A donor in a parabolic dot and a magnetic field

The confinement has ω_x = 1, ω_y = 1 and ω_z = 1, and B = 3 lies along z. In effective atomic units and without spin, H = ½(p + A)² + ½x² + ½y² + ½z² − 1/r, with A = (−1.5y, 1.5x, 0). Enclose E, the lowest level with L_z = m = 0 and even parity under z → −z, in the 3D continuum.

Bounds, including intermediate ones, are rounded outwards (lower ones down, upper ones up), and each ε up to which W ≥ 0 is proved is rounded down. Gaps and percentages come from the printed numbers.

In this sector H = H₀ − 1/r with H₀ = ½p² + 1.625ρ² + ½z², where ρ² = x² + y². Its transverse frequency is 1.803. Its spectrum in the sector starts at E₀ = 1.803 + 0.5·1 ≈ 2.303.

Dropping the harmonic terms leaves the Coulomb level n = 1, so E ≥ −1/2. By the diamagnetic inequality, 0.25(p + A)² − 1/r ≥ −0.5/0.5. The rest of H is at least 1.384, so E ≥ 0.384. Giving 0.27p² to the attraction puts its level n = 1 at −0.5/0.54. Then H₀ − 0.27p² starts at 2.303·√0.46 ≥ 1.561. Together, E ≥ 0.635. From above, the trial function e^(−λr) with nℓ = 1s has ⟨H⟩ = 0.5λ² − λ + 3.75/λ², and λ = 2 gives E ≤ 0.938.

To prove E ≥ ε, show that H − ε has no negative eigenvalue. For a share t of the kinetic energy, write H − ε = [t(p² + λ²)/2 − 1/r] + W. The bracket is diagonal in the Sturmians, which are Coulomb functions with the common exponent λ and ⟨1/r⟩ = 1. Its entries are tλn − 1, with n = radial nodes + ℓ + 1, so only the first few are negative. If W ≥ 0, then W ≥ WP(PWP)⁻¹PW for any projector P (Aronszajn), and with P on a few Sturmians that leaves a finite matrix. For one function φ, with w = ⟨s, Wφ⟩ on each Sturmian s, the determinant changes sign, so that one negative eigenvalue is lifted, if ⟨φ, Wφ⟩ + Σw²/(tλn − 1) < 0. Sturmians left out of a table have w = 0.

Take t = 0.357, λ = 2.5 and ε = 0.73. Then H₀ − 0.1785p² starts at 2.3028·√0.643 ≥ 1.8465. That is at least ε + tλ²/2 = 1.845625, so W ≥ 0. For the single Sturmian φ with nℓ = 1s,
  Wφ = [1.6075/r − 3.855 + 1.625ρ² + ½z²]φ.
The table has each operator's element between s and φ at λ = 1. By scaling, w is their sum with the weights −3.855/2.5 = −1.542, 1.625/2.5³ = 0.104 and 0.5/2.5³ = 0.032, plus 1.6075 for s = φ.
s (nℓ) | overlap | ρ² | z² | w | tλn − 1 | w²/(tλn − 1)
1s | 1 | 2 | 1 | 0.3055 | −0.1075 | −0.8682
2s | −√2/2 | −3√2 | −3√2/2 | 0.5812 | 0.785 | 0.4303
3s | 0 | 2√3 | √3 | 0.4157 | 1.6775 | 0.1030
3d | 0 | −√6 | √6 | −0.1764 | 1.6775 | 0.01855
4s | 0 | −1 | −1/2 | −0.1200 | 2.57 | 0.005603
4d | 0 | 1 | −1 | 0.07200 | 2.57 | 0.0020
The last column and ⟨φ, Wφ⟩ = 0.3055 add up to −0.0032 < 0. That lifts the bracket's only negative entry, so E ≥ 0.73.

Now P takes all Sturmians with n ≤ N. The upper bound is Rayleigh–Ritz's in the same shells, with its own λ, and both are checked in interval arithmetic.
N | functions | λ | t | lower | upper | gap/binding | seconds, given λ
1 | 1 | 2.4 | 0.377 | 0.731 | 0.94 | 0.13 | 0.01
2 | 2 | 3.5 | 0.2134 | 0.7348 | 0.797 | 0.040 | 0.01
3 | 4 | 2.6 | 0.336 | 0.7405 | 0.755 | 0.0093 | 0.01
5 | 9 | 3 | 0.2719 | 0.74138 | 0.74242 | 6.7e-4 | 0.02
7 | 16 | 4 | 0.1696 | 0.741532 | 0.741585 | 3.4e-5 | 0.02
10 | 30 | 4 | 0.1696 | 0.7415525 | 0.74155554 | 1.9e-6 | 0.02
14 | 56 | 5 | 0.11 | 0.7415551711 | 0.7415551765 | 3.5e-9 | 0.01
With E₀ ≈ 2.30277563773, the binding energy obeys 1.5612204612 ≤ E₀ − E ≤ 1.5612204667, and relative gaps use its lower end. The earlier lower bounds fall short of the best upper one by 80% (free atom), 23% (diamagnetic inequality), 6.8% (shared kinetic energy) and 0.74% (one-function projection).

Keeping only the lowest angular momenta, at N = 7 and the same λ, with t searched afresh:
max ℓ | its weight in ψ at N = 14 (uncertified) | lower | upper
0 | 0.9918 | 0.7402 | 0.769
2 | 0.0081 | 0.741526 | 0.74215
4 | 9.2e-5 | 0.741531 | 0.741594

At N = 7 and λ = 4, a small t leaves more Sturmians with tλn < 1, and a large t makes W ≥ 0 fail sooner:
t | 1/(tλ) | W ≥ 0 is proved up to ε = | lower
0.02 | 12.5 | 2.119 | none found
0.04 | 6.25 | 1.936 | 0.7385
0.09 | 2.78 | 1.476 | 0.74109
0.1696 | 1.47 | 0.7416 | 0.741532
0.33 | 0.758 | −0.756 | −0.76

The best Ritz function's moments (uncertified), with the first trial's in brackets, are ⟨1/r⟩ ≈ 1.79 (2.00), ⟨ρ²⟩ ≈ 0.414 (0.500) and ⟨z²⟩ ≈ 0.289 (0.250).

Other levels, bounded the same way:
sector | level | lower | upper | level − E ≥ | ≤
m = 0, odd in z | 1 | 2.4234 | 2.4236 | 1.6818 | 1.6821
m = −1, even in z | 1 | 1.6191 | 1.6192 | 0.8775 | 0.8777
m = −1, odd in z | 1 | 2.8850 | 2.8851 | 2.1434 | 2.1436

The sector's lowest level of H + gρ² is concave in g, and its slope is the mean ⟨ρ²⟩. So the chords between lower bounds at ±g and E ≤ 0.7415551765 enclose that mean.
g | lower at g | lower at −g | mean ≥ | ≤
0.5 | 0.9376758468 | 0.5198546912 | 0.392 | 0.444
0.05 | 0.7621517775 | 0.7207086128 | 0.4119 | 0.4170
0.005 | 0.7436259161 | 0.7394819271 | 0.41414 | 0.41465
The magnetic moment is −dE/dB = −0.75⟨ρ²⟩, so it lies between −0.31099 and −0.31060.